Eight pairs in 12 evenly spaced levels, with two bands

A grain has 12 twofold levels at ε₁, …, ε₁₂ = 0, 1, …, 11. With b_i† creating a pair in level i and n_i = b_i†b_i = 0 or 1, H = Σ 2ε_i n_i − Σ G_ij b_i†b_j, where G_ij = 0.8 among odd levels, 0.4 among even ones and −0.3 between the two. Bound the lowest energy E of 16 electrons that are all paired (495 states).

Bounds are rounded outwards (lower ones down, upper ones up). Gaps come from the printed numbers.

The best single filling of eight levels gives E ≤ 56 − 4.8 = 51.2. Second-order perturbation theory lowers that by 0.8²/4 + 0.8²/8 + 0.8²/8 + 0.3²/1.6 + … (32 terms) ≈ 0.856, to 50.344, which the bounds below show to be over E. ⟨H⟩ is linear in the positive matrix P_ij = ⟨b_i†b_j⟩ of trace 8, and a single pair's energies are ≥ −1.50, 1.47, 3.12, 5.57, 7.25, …, so E ≥ 8·(−1.50) = −12.00. Yang's cap of 8·5/12 = 10/3 on P's eigenvalues gives E ≥ (10/3)·(−1.50) + (10/3)·1.47 + (4/3)·3.12 ≥ 4.06.

Projected BCS gives E ≤ 49.744 and diagonalization gives E ≤ 49.663, a gain of 1.537 on the single filling, and gaps are shares of that. Minimizing ⟨H⟩ under more and more conditions that every state obeys (⪰ 0 marks a Gram matrix) gives lower bounds:
(1) P ⪰ 0, ⟨n_i⟩ ≤ 1 and Σ⟨n_i⟩ = 8 (78 moments, 30 ms): E ≥ 19.312, gap 1975%. This optimum has |P(1,2)| = 1.00, above √((1 − ⟨n₁⟩)(1 − ⟨n₂⟩)) = √((1 − 1.00)(1 − 1.00)), which (2) forbids.
(2) Holes, ⟨b_i b_j†⟩ ⪰ 0 (78 moments, 40 ms): E ≥ 49.334, gap 21%.
(3) Positive density matrices for all 66 sets of two levels (144 moments, 0.2 s): E ≥ 49.334, no gain to these digits.
(4) ⟨n_i n_j⟩ ⪰ 0 and Σ_j ⟨n_i n_j⟩ = 8⟨n_i⟩ (144 moments, 0.2 s): E ≥ 49.541, gap 7.9%.
(5) The 24 matrices ⟨m b_i†b_j + (1 − m) b_j b_i†⟩ ⪰ 0, with m = n_k or 1 − n_k and i, j ≠ k (144 moments, 0.3 s): E ≥ 49.541, no gain to these digits.
(6) Both halves of (5) separately, with Σ_(k≠i,j) ⟨n_k b_i†b_j⟩ = 7 P_ij for i ≠ j (804 moments, 0.8 s): E ≥ 49.589, gap 4.8%.
At (5), dropping (2) gives 49.462, (3) gives 49.334 and (4) gives 49.435.

Some of the moments at some of these optima (uncertified), beside the trial states':
optimum | (1) | (2) | (4) | (6) | projected BCS | diagonalization
⟨n₁⟩ | 1.00 | 0.98 | 0.99 | 0.99 | 0.99 | 0.99
⟨n₅⟩ | 1.00 | 0.93 | 0.95 | 0.95 | 0.96 | 0.96
⟨n₆⟩ | 1.00 | 0.95 | 0.97 | 0.97 | 0.97 | 0.97
⟨n₇⟩ | 1.00 | 0.80 | 0.88 | 0.88 | 0.89 | 0.89
⟨n₈⟩ | 0.26 | 0.69 | 0.84 | 0.84 | 0.86 | 0.85
⟨n₉⟩ | 0.41 | 0.34 | 0.24 | 0.24 | 0.23 | 0.23
⟨n₁₀⟩ | 0.09 | 0.16 | 0.08 | 0.07 | 0.05 | 0.06
⟨n₁₁⟩ | 0.19 | 0.16 | 0.08 | 0.08 | 0.07 | 0.07
⟨n₁₂⟩ | 0.05 | 0.04 | 0.02 | 0.02 | 0.02 | 0.02
P(8,1) | −0.51 | −0.08 | −0.04 | −0.04 | −0.04 | −0.04
P(8,7) | −0.51 | −0.25 | −0.12 | −0.12 | −0.12 | −0.12
P(8,9) | −0.33 | −0.41 | −0.27 | −0.28 | −0.26 | −0.27
P(8,10) | 0.16 | 0.29 | 0.21 | 0.19 | 0.13 | 0.16
P(8,12) | 0.11 | 0.14 | 0.10 | 0.10 | 0.08 | 0.09
P's top eigenvalue | 8.00 | 1.97 | 1.55 | 1.54 | 1.47 | 1.48

So E is 49.589 to 49.663, with the lower bound from step (6), whose own certificate isn't printed. Other sectors are bounded by separate runs of step (6) and of the trial states. With levels 8 and 9 blocked by single electrons (energy 7 + 8) and seven pairs in the rest, the total is 52.117 to 52.121. Breaking that pair changes the energy by 2.454 to 2.532, against 1 without interaction. With levels 7 and 9 blocked by single electrons (energy 6 + 8) and seven pairs in the rest, the total is 53.560 to 53.564. Breaking that pair changes the energy by 3.897 to 3.975, against 2 without interaction.